Anisotropic two-photon Rabi model with a Stark term: lowest level of a sector

A doublet (σz = ±1, σ₊ = σ₋† = |↑⟩⟨↓|) couples to an untruncated oscillator a. In units of a's quantum,
H = a†a + 0.1σz + 0.25σz a†a + 0.1(a²σ₊ + a†²σ₋) + 0.2(a†²σ₊ + a²σ₋).
Enclose the lowest energy E among the states that H connects to |0,↑⟩ (no quanta).

Bounds are rounded outwards (lower ones down, upper ones up). Gaps, misses and percentage errors come from the printed numbers.

a²σ₋ annihilates |0,↑⟩, and a†²σ₋ and a†²σ₊ alternately generate |0,↑⟩, |2,↓⟩, |4,↑⟩, |6,↓⟩, |8,↑⟩, …. In this chain d(n) = ⟨n|H|n⟩ and β(n) = ⟨n−1|H|n⟩², counting sites from 0.
|4j,↑⟩: d(2j) = 4j + 0.1 + 0.25(4j) = 5j + 0.1, β(2j) = 0.04(4j)(4j−1).
|4j+2,↓⟩: d(2j+1) = (4j+2) − 0.1 − 0.25(4j+2) = 3j + 1.4, β(2j+1) = 0.01(4j+2)(4j+1).
Thus d = 0.1, 1.4, 5.1, 4.4, 10.1, 7.4, 15.1, 10.4, … and β = 0, 0.02, 0.48, 0.3, 2.24, 0.9, 5.28, 1.82, ….

For any weight q > 0, a link can lower the energy by at most qψ(n)² + (β/q)ψ(n−1)², by a completed square. So H ≥ diag R, with R(n) = d(n) − q(n) − β(n+1)/q(n+1) and q(0) = 0. The weights q(2j) = 0.5(4j) and q(2j+1) = 0.5(4j+2) give
R(2j) = 5j + 0.1 − 0.5(4j) − 0.02(4j+1) = 2.92j + 0.08,
R(2j+1) = 3j + 1.4 − 0.5(4j+2) − 0.08(4j+3) = 0.68j + 0.16.
So R = 0.08, 0.16, 3, 0.84, 5.92, … and E ≥ R(0) = 0.08.

Now keep sites 0 to 3 exact. For the tail, q(2j) = 4j and q(2j+1) = 0.625(4j+2) give
R(2j) = 5j + 0.1 − 4j − 0.016(4j+1) = 0.936j + 0.084,
R(2j+1) = 3j + 1.4 − 0.625(4j+2) − 0.04(4j+3) = 0.34j + 0.03.
Beyond site 3, R(n) ≥ R(5) = 0.71 ≥ x = 0.0834, so there the pivots of H − x, eliminated inwards by p(n) = d(n) − x − β(n+1)/p(n+1), are at least q(n). From q(4) = 8, rounding down:
p(3): 4.3166 − 2.24/8 → 4.0366
p(2): 5.0166 − 0.3/4.0366 → 4.9422
p(1): 1.3166 − 0.48/4.9422 → 1.2194
p(0): 0.0166 − 0.02/1.2194 → 0.0001
All are positive, so E ≥ 0.0834. The state ψ = (50, −6, 1) has Σψ² = 2537 and Σdψ² = 250 + 50.4 + 5.1 = 305.5, and the links subtract 2(300√0.02 + 6√0.48) ≥ 93.16, so ⟨H⟩ ≤ (305.5 − 93.16)/2537 ≤ 0.0837.

The coupling lowers the level by S = d(0) − E ≈ 0.0164. Each row is a separate certificate, whose pivots keep more digits than the worked ones.
last site kept | lower (pivots) | upper (chain cut there) | gap/S | time
1 | 0.0832 | 0.0848 | 0.098 | 3 ms
2 | 0.083595 | 0.083616 | 0.0013 | 3 ms
3 | 0.0835968 | 0.0835982 | 8.5e-5 | 3 ms
4 | 0.083597102 | 0.083597118 | 9.8e-7 | 4 ms

The bound 0.08 misses by 22% of S, of which 51% is ⟨R⟩ − R(0) and 49% the dropped squares. Uncertified, ⟨a†a⟩ ≈ 0.0276 and ⟨σz⟩ ≈ 0.973.

Second-order perturbation theory about site 0 gives 0.1 − 0.02/1.3 ≈ 0.084615, which is too high by 6.2% of S. Fourth order adds (0.02/1.3²)(0.02/1.3 − 0.48/5) ≈ −0.000954, and the sum, 0.083661, is too high by 0.39% of S. Without the even links (rotating-wave approximation) the lowest level is in the pair |0,↑⟩, |2,↓⟩, at 0.75 − √(0.65² + 0.02) ≈ 0.0848, which is too high by 7.3% of S.

With the couplings scaled by λ, new round weights, and the miss and S taken from each row's upper bound:
λ | bound from the least R | E | its miss/S
0.25 | 0.0990000 | [0.0990347, 0.0990348] | 3.6%
0.5 | 0.0960000 | [0.0960932, 0.0960933] | 2.4%
1.5 | 0.05500 | [0.05975, 0.05976] | 12%
2 | 0.0000 | [0.0180, 0.0181] | 22%
3 | −0.350 | [−0.222, −0.221] | 40%